Relaxation rate of a birth–death process with self-repressed production

A count n = 0, 1, 2, … rises by one at rate b(n) = 6/(n + 2) (self-repressed production) and falls by one at rate d(n) = 0.5n (decay). Bound the generator's gap Δ, with no cut-off on n.

Bounds are rounded outwards (lower ones down, upper ones up), and the constant B in Hardy's inequality is rounded up. Percentages come from the printed bounds.

For any observable f, the differences f(n+1) − f(n) decay under a tridiagonal matrix whose row n is −d(n), a(n) = b(n) + d(n+1), −b(n+1). Constants drop out, so its lowest level is Δ. A positive trial vector with successive ratios v(n) gives Chen's Barta-type bound Δ ≥ inf κ(n), κ = a(n) − d(n)/v(n−1) − b(n+1)v(n).
With v = 1, κ = (n² + 5n + 18)/[2(n + 2)(n + 3)], and runs 1.5, 1, 0.8, 0.7, 9/14, 17/28, …. Its infimum is the limit n → ∞, so Δ ≥ 1/2.
With v = 7/6, κ = (n³ + 12n² + 27n + 98)/[14(n + 2)(n + 3)], and runs 7/6, 23/28, 26/35, 0.748, 11/14, 47/56, …. Its least value is at n = 2, so Δ ≥ 26/35.

From π(n+1)/π(n) = b(n)/d(n+1), the equilibrium π runs 0.024, 0.142, 0.285, 0.285, 0.171, 0.068, 0.020, 0.0042, …, with median 3. Hardy's inequality gives Δ ≥ 1/(4B), where B is the largest product of a tail's probability and the resistance Σ1/(πb) between it and the median. From the unrounded π, the largest on each side are 0.451 × 2.34 for n ≤ 2 and 0.0929 × 8.77 for n ≥ 5. So Δ ≥ 1/(4 × 1.06) ≥ 0.235.

To force κ ≥ x, take p(n) = b(n+1)v(n) from the pivots p(n) = a(n) − x − b(n)d(n)/p(n−1):
n | b | d | a | p at x = 0.78, rounded down | at 0.79, up
0 | 3 | 0 | 3.5 | 2.72 | 2.71
1 | 2 | 0.5 | 3 | 1.85 | 1.85
2 | 1.5 | 1 | 3 | 1.4 | 1.4
3 | 1.2 | 1.5 | 3.2 | 1.13 | 1.13
4 | 1 | 2 | 3.5 | 0.95 | 0.941
5 | 6/7 | 2.5 | 27/7 | 0.821 | 0.79
6 | 0.75 | 3 | 4.25 | 0.729 | 0.612
7 | 2/3 | 3.5 | 14/3 | 0.685 | 0.0641
8 | 0.6 | 4 | 5.1 | 0.816 | −33.1
9 | 6/11 | 4.5 | 61/11 | – | –
As p(8) ≥ (4/3)b(9), continue with v = 4/3. Then κ(9 + j) − 0.78 ≥ (25j³ + 744j² + 6787j + 19108)/[200(j + 11)(j + 12)] ≥ 0, so Δ ≥ 0.78. The pivot −33.1 shows that a finite block has a level at or below 0.79, so Δ ≤ 0.79.

The same two tests, with x optimized:
pivots kept | tail v | Δ ≥ | Δ ≤ | width over the best upper bound | seconds
2 | 8/7 | 0.744 | 2.22 | 188% | 0.07
3 | 6/5 | 0.749 | 1.51 | 97% | 0.06
5 | 9/8 | 0.7814 | 0.920 | 18% | 0.08
6 | 11/10 | 0.78388 | 0.831 | 6.0% | 0.08
8 | 11/10 | 0.78424 | 0.7871 | 0.36% | 0.07
9 | 11/10 | 0.784318 | 0.78479 | 0.060% | 0.07
11 | 11/10 | 0.784336 | 0.784344 | 0.0010% | 0.07

So 0.784336 ≤ Δ ≤ 0.784344, a width of 0.0010% of the upper bound. Hardy reaches 30% of that bound, and v = 7/6 reaches 95%. The test function n has ⟨b⟩/Var n ≈ 1.37/1.71, about 1.02 times that bound (uncertified).